When does the finite-range well r³ first bind in four dimensions, ℓ = 0? Pointwise and averaged bounds

Take H = −∇² − g v(r) (ħ = 1, mass ½) in the continuum in four dimensions, with v(r) = r³ for r < 1 and v = 0 beyond. Bound states with ℓ = 0 appear at g = g₁, g₂, …. Write the radial function at zero energy as f, and bound g₁ by iterating from f₀ = 1 − 2r/3. Compare the start 1 − r⁴/3, and the case of ℓ = 1.

Bounds are rounded outwards (lower ones down, upper ones up), and Temple's parameter ρ is rounded down. Errors and gaps come from the printed numbers.

Let h = Gf be the bounded solution of −h″ − 3h′/r = v f on r ≤ 1 with h′(1) = −2h(1), which joins on to the radial function 1/r² outside. G has a positive kernel and eigenvalues 1/gⱼ, so g₁ lies between the extremes of f/Gf for any positive f (Collatz–Wielandt). Put fₙ₊₁ = Gfₙ.

v f₀ = r³ − 2r⁴/3
f₁ = 2/45 − r⁵/35 + r⁶/72
f₀/f₁ has its minimum (1/3)/(5/168) = 56/5 = 11.2 at r = 1, and has its maximum 1/(2/45) = 45/2 = 22.5 at r = 0. Indeed f₀ − (56/5)f₁ = (1 − r)²(113 + 76r + 39r² + 2r³ − 35r⁴)/225 ≥ 0.
v f₁ = 2r³/45 − r⁸/35 + r⁹/72
f₂ = 337/92400 − 2r⁵/1575 + r¹⁰/4200 − r¹¹/10296
f₁/f₂ has its minimum (5/168)/(11/4368) = 130/11 ≈ 11.818 at r = 1, and has its maximum (2/45)/(337/92400) = 12320/1011 ≈ 12.186 at r = 0. Indeed f₁ − (130/11)f₂ = (1 − r)²(409 + 818r + 1227r² + 1636r³ + 2045r⁴ − 1682r⁵ − 1174r⁶ − 666r⁷ − 158r⁸ + 350r⁹)/304920 ≥ 0.
v f₂ = 337r³/92400 − 2r⁸/1575 + r¹³/4200 − r¹⁴/10296
f₃ = 8023/26208000 − 337r⁵/3234000 + r¹⁰/94500 − r¹⁵/1071000 + r¹⁶/2965248
f₂/f₃ has its minimum (11/4368)/(1487/7017192) = 35343/2974 ≈ 11.884 at r = 1, and has its maximum (337/92400)/(8023/26208000) = 1051440/88253 ≈ 11.914 at r = 0.

G is symmetric, so aᵢ₊ⱼ = ∫₀¹ r³ v fᵢ fⱼ dr depends only on i + j, and each aₖ/aₖ₊₁ is a Rayleigh quotient above g₁.
a₀ = 1/7 − 1/6 + 4/81 = 29/1134 ≈ 0.02557319
a₁ = 2/315 − 1/270 − 1/420 + 83/32760 − 1/1512 = 1/468 ≈ 0.002136752, a₀/a₁ = 754/63 ≈ 11.96825
a₂ = 337/646800 − 337/1108800 − 1/9450 + 4/61425 + 1/71400 − 461/32432400 + 1/293436 = 191557/1066613184 ≈ 0.0001795937, a₁/a₂ = 2279088/191557 ≈ 11.89770
a₃ ≈ 0.000015102447, a₂/a₃ ≈ 11.89169
a₄ ≈ 1.2700573×10⁻⁶, a₃/a₄ ≈ 11.89115

Temple's inequality needs a number ρ ≤ g₂. Here Tr G = ∫₀¹ r v dr/2 = 1/10 = 0.1, so g₁ ≤ a₁/a₂ ≤ 11.9 gives g₂ ≥ 1/(1/10 − 1/11.9) ≥ 62.6. With ρ = 62.6, g₁ ≥ (ρaₖ₊₁ − aₖ)/(ρaₖ₊₂ − aₖ₊₁) if the numerator is positive, and k = 0 gives about 0.1081875/0.009105813. The row for fₙ gives the extremes of fₙ₋₁/fₙ, and then Temple's lower and Rayleigh's upper bound from the unrounded moments up to a₂ₙ, each pair with its relative gap.

iterate | least ratio | greatest | gap/g₁ | Temple | Rayleigh | gap/g₁
f₁ | 11.20 | 22.5 | 95% | 11.8811 | 11.8978 | 0.14%
f₂ | 11.818 | 12.19 | 3.1% | 11.891027 | 11.891155 | 0.0011%
f₃ | 11.8839 | 11.914 | 0.25% | 11.89109907 | 11.89110015 | 9.1×10⁻⁶%

A validated node count gives 11.89109968 < g₁ < 11.89109969, and g₂ ≈ 129.0. Measured from the middle of that interval, the last step divided the least ratio's error by 10 and Rayleigh's by 120. Knowing g₂ ≥ 129 would raise Temple's bound at f₂ to 11.89109923, and cut its error from 0.00061% to 3.8×10⁻⁶%.

Starting instead from f₀ = 1 − r⁴/3:
v f₀ = r³ − r⁷/3
f₁ = 11/135 − r⁵/35 + r⁹/297
f₀/f₁ has an interior minimum just above 11.845 at r ≈ 0.97, and has its maximum 1/(11/135) = 135/11 ≈ 12.273 at r = 0.
v f₁ = 11r³/135 − r⁸/35 + r¹²/297
f₂ = 79/11550 − 11r⁵/4725 + r¹⁰/4200 − r¹⁴/66528
f₁/f₂ has its minimum (13/231)/(5/1056) = 416/35 ≈ 11.886 at r = 1, and has its maximum (11/135)/(79/11550) = 8470/711 ≈ 11.913 at r = 0.
a₀ = 1/7 − 2/33 + 1/135 = 932/10395 ≈ 0.08965849
a₁ = 11/945 − 1/405 − 1/420 + 67/83160 − 1/17820 = 19/2520 ≈ 0.007539683, a₀/a₁ = 7456/627 ≈ 11.89155
a₂ = 79/80850 − 79/381150 − 11/56700 + 11/226800 + 1/71400 − 157/34927200 + 1/4989600 = 7043/11107800 ≈ 0.0006340589, a₁/a₂ = 586245/49301 ≈ 11.89114
So a₁/a₂ gives g₁ ≤ 11.891139, an error of 0.00033% instead of 0.056%, and f₁/f₂ lies between 11.8857 and 11.913, a gap of 0.23% instead of 3.1%.

For ℓ = 1, the radial function is r f, −h″ − 5h′/r = v f with h′(1) = −4h(1), and aᵢ₊ⱼ = ∫₀¹ r⁵ v fᵢ fⱼ dr. From f₀ = 1 − 4r/5:
v f₀ = r³ − 4r⁴/5
f₁ = 1/60 − r⁵/45 + r⁶/75
f₀/f₁ has its minimum (1/5)/(7/900) = 180/7 ≈ 25.714 at r = 1, and has its maximum 1/(1/60) = 60 at r = 0. Indeed f₀ − (180/7)f₁ = 4(1 − r)²(5 + 3r + r² − r³ − 3r⁴)/35 ≥ 0.
v f₁ = r³/60 − r⁸/45 + r⁹/75
f₂ = 23/39600 − r⁵/2700 + r¹⁰/6300 − r¹¹/12375
f₁/f₂ has its minimum (7/900)/(109/378000) = 2940/109 ≈ 26.972 at r = 1, and has its maximum (1/60)/(23/39600) = 660/23 ≈ 28.696 at r = 0. Indeed f₁ − (2940/109)f₂ = (1 − r)²(90 + 180r + 270r² + 360r³ + 450r⁴ − 560r⁵ − 371r⁶ − 182r⁷ + 7r⁸ + 196r⁹)/89925 ≥ 0.
a₀ = 1/9 − 4/25 + 16/275 = 23/2475 ≈ 0.009292929
a₁ = 1/540 − 1/750 − 1/630 + 7/3375 − 1/1500 = 8/23625 ≈ 0.0003386243, a₀/a₁ = 2415/88 ≈ 27.44318
a₂ = 23/356400 − 23/495000 − 1/37800 + 1/50625 + 1/119700 − 1/96250 + 4/1299375 = 191/15390000 ≈ 0.00001241066, a₁/a₂ = 36480/1337 ≈ 27.28497
a₃ ≈ 4.552478×10⁻⁷, a₂/a₃ = 1738100/63757 ≈ 27.26132
a₄ ≈ 1.670168×10⁻⁸, a₃/a₄ ≈ 27.25761
Tr G = 1/20 = 0.05 and g₁ ≤ a₁/a₂ ≤ 27.29 allow ρ = 74.8. Temple's quotient at f₂ is about 0.0000216419/(7.94038×10⁻⁷), so the moments give 27.2554 ≤ g₁ ≤ 27.25762, while f₁/f₂ lies between 26.97 and 28.7. These gaps are 0.0081% and 6.3% of the node count's g₁ ≈ 27.257.